The C4–C5 spin correlation in 4-borylpyridine from density matrices under an energy cap

4-Borylpyridine, C₅H₆BN, is the planar ring N–CH–CH–C(BH₂)–CH–CH, numbered 1 to 6 in that order, with B7 on C4. The ring atoms lie on a circle in the yz plane, with z pointing from its centre to N1 and numbers increasing from +z towards +y, and outside bonds are radial (120° angles within substituents). Its bonds, and their symmetric copies, are N1–C2 = 1.33, C2–C3 = 1.40, C3–C4 = 1.41, C4–B7 = 1.55, C–H = 1.09 and B–H = 1.19 Å. Ĥ is the Coulomb Hamiltonian of 6 π electrons (42 more are frozen) in 7 orbitals: π₁² π₂² π₃² of Hartree–Fock (RHF) in cc-pVDZ, and the 4 virtual π combinations closest to the STO-3G space. Its rounded integrals define a finite-basis problem, not the continuum one. Energies are in mEh, with totals counted from E(RHF) = −271.967 Eh. The Fock levels are π₁ −541 (28% on N1), π₂ −385 (37% on C4), π₃ −348, π₄ 133 (47% on B7), π₅ 224, π₆ 291 (41% on B7) and π₇ 461 (24% on C4). Percentages are uncertified weights of orbitals on atoms and, below, of vectors in excitations i → a of the RHF determinant (only the largest are listed).

ψ is the lowest of 260 ¹A₁ states (in C₂v), and A is the C4–C5 spin correlation, the scalar product of the π spins on the two atoms, averaged over its C₂v images. Operators are projected on these states. Atomic orbitals are the valence STO-3G functions, projected on the active orbitals and Löwdin-orthogonalized. Enclose ⟨A⟩ in ψ by semidefinite programs over the 365 elements of the one- and two-electron density matrices, given the electron number N, the spin S and an upper bound U on the energy. Bounds are rounded outwards. Widths are taken from the printed bounds; other table entries, intermediate steps and diagnostics use unrounded values.

On the ¹A₁ states, verified factorizations give A₋ = −0.5 ≤ A ≤ A₊ = 0.25. Every state has ⟨O†O⟩ ≥ 0 for O ~ aa (D), a†a† (Q) and a†a (G), and ⟨O†O + OO†⟩ ≥ 0 for aaa (T1) and a†aa (T2). For O ~ a†a that keep its spin and spatial symmetry, the eigenstate ψ also obeys 11 Brillouin equations ⟨[Ĥ, O]⟩ = 0 (B) and, being the lowest, stability, ⟨[O†, [Ĥ, O]]⟩ ≥ 0 (St). So ⟨A⟩ lies between the extremes of A over all density matrices that pass these tests and have ⟨Ĥ⟩ ≤ U; no gap is needed. With U = −70.25, from full CI, verified dual solutions give these intervals, whose widths are in units of 0.0679, the distance from RHF's −0.1507 to the uncertified true −0.2186:
conditions | largest block | seconds | energy ≥ | ⟨A⟩ | width
D and occupations ≤ 2 | 18 | 0.52 | −1066 | [−1.230, 0.538] | 26
DQ | 18 | 0.71 | −324 | [−0.583, 0.163] | 11
DQG | 29 | 1.3 | −82 | [−0.296, −0.160] | 2.0
DQG + B | 29 | 1.4 | −82 | [−0.284, −0.168] | 1.7
DQG + T1 + T2 | 185 | 33 | −70.64 | [−0.231, −0.207] | 0.35
DQG + T1 + T2 + B | 185 | 34 | −70.64 | [−0.229, −0.208] | 0.31

B removes 15% of the DQG width. It cannot raise the energy bound, since the relaxed set is closed under orbital rotations. T1 and T2 take the distance from that bound to U from 11.75 to 0.39, for which a square-root law predicts a width of 0.136×√(0.39/11.75) ≈ 0.025; it is 0.024. Keeping occupations between 0 and 2, DQG + B gives [−0.308, −0.129] without D, [−0.289, −0.159] without Q and [−0.569, 0.161] without G.

On states of this N and S, with the squares O†O sorted by O's spin, the DQG certificates read, with rounded multipliers, A + 0.296 ⪰ 0.00272(U − Ĥ) + squares, whose mean in ψ includes 44% from triplet G, 32% from singlet G and 13% from singlet D; and −0.160 − A ⪰ 0.00334(U − Ĥ) + squares, whose mean in ψ includes 34% from singlet G, 29% from triplet G and 15% from triplet D. DQG's extreme one-electron density matrices (uncertified) differ most in:
element | at the minimum | in ψ | at the maximum
π₂–π₆ | 0.075 | 0.007 | −0.067
π₂–π₄ | −0.055 | 0.001 | 0.060
π₁–π₆ | −0.039 | 0.005 | 0.062
π₂ | 1.848 | 1.921 | 1.924
The minimum has |⟨[Ĥ, O]⟩| = 48 for the rotation of π₂ into π₆, and a violated doublet T2 condition, led by a†(π₂) a(π₁) a(π₅). The maximum has |⟨[Ĥ, O]⟩| = 45 for the rotation of π₂ into π₆, and a violated doublet T2 condition, led by a†(π₅) a(π₅) a(π₃).

Looser caps give these intervals, beside the extremes over genuine states under the same cap:
cap U | all ¹A₁ states (uncertified) | DQG | DQG + B | DQG + B + St
none | – | [−0.613, A₊] | [−0.613, A₊] | [−0.613, A₊]
0 (RHF) | [−0.367, −0.061] | [−0.399, −0.031] | [−0.370, −0.043] | [−0.369, −0.047]
−65.9 (CISD) | [−0.258, −0.179] | [−0.307, −0.147] | [−0.293, −0.155] | [−0.293, −0.155]
−70.25 (full CI) | [−0.2206, −0.2165] | [−0.296, −0.160] | [−0.284, −0.168] | [−0.284, −0.168]

The RHF value, −0.1507, is first excluded by DQG, and DQG + T1 + T2 + B proves that correlation in this space lowers ⟨A⟩ by 0.057 to 0.079. ⟨A⟩ is negative, as DQG is the first to prove.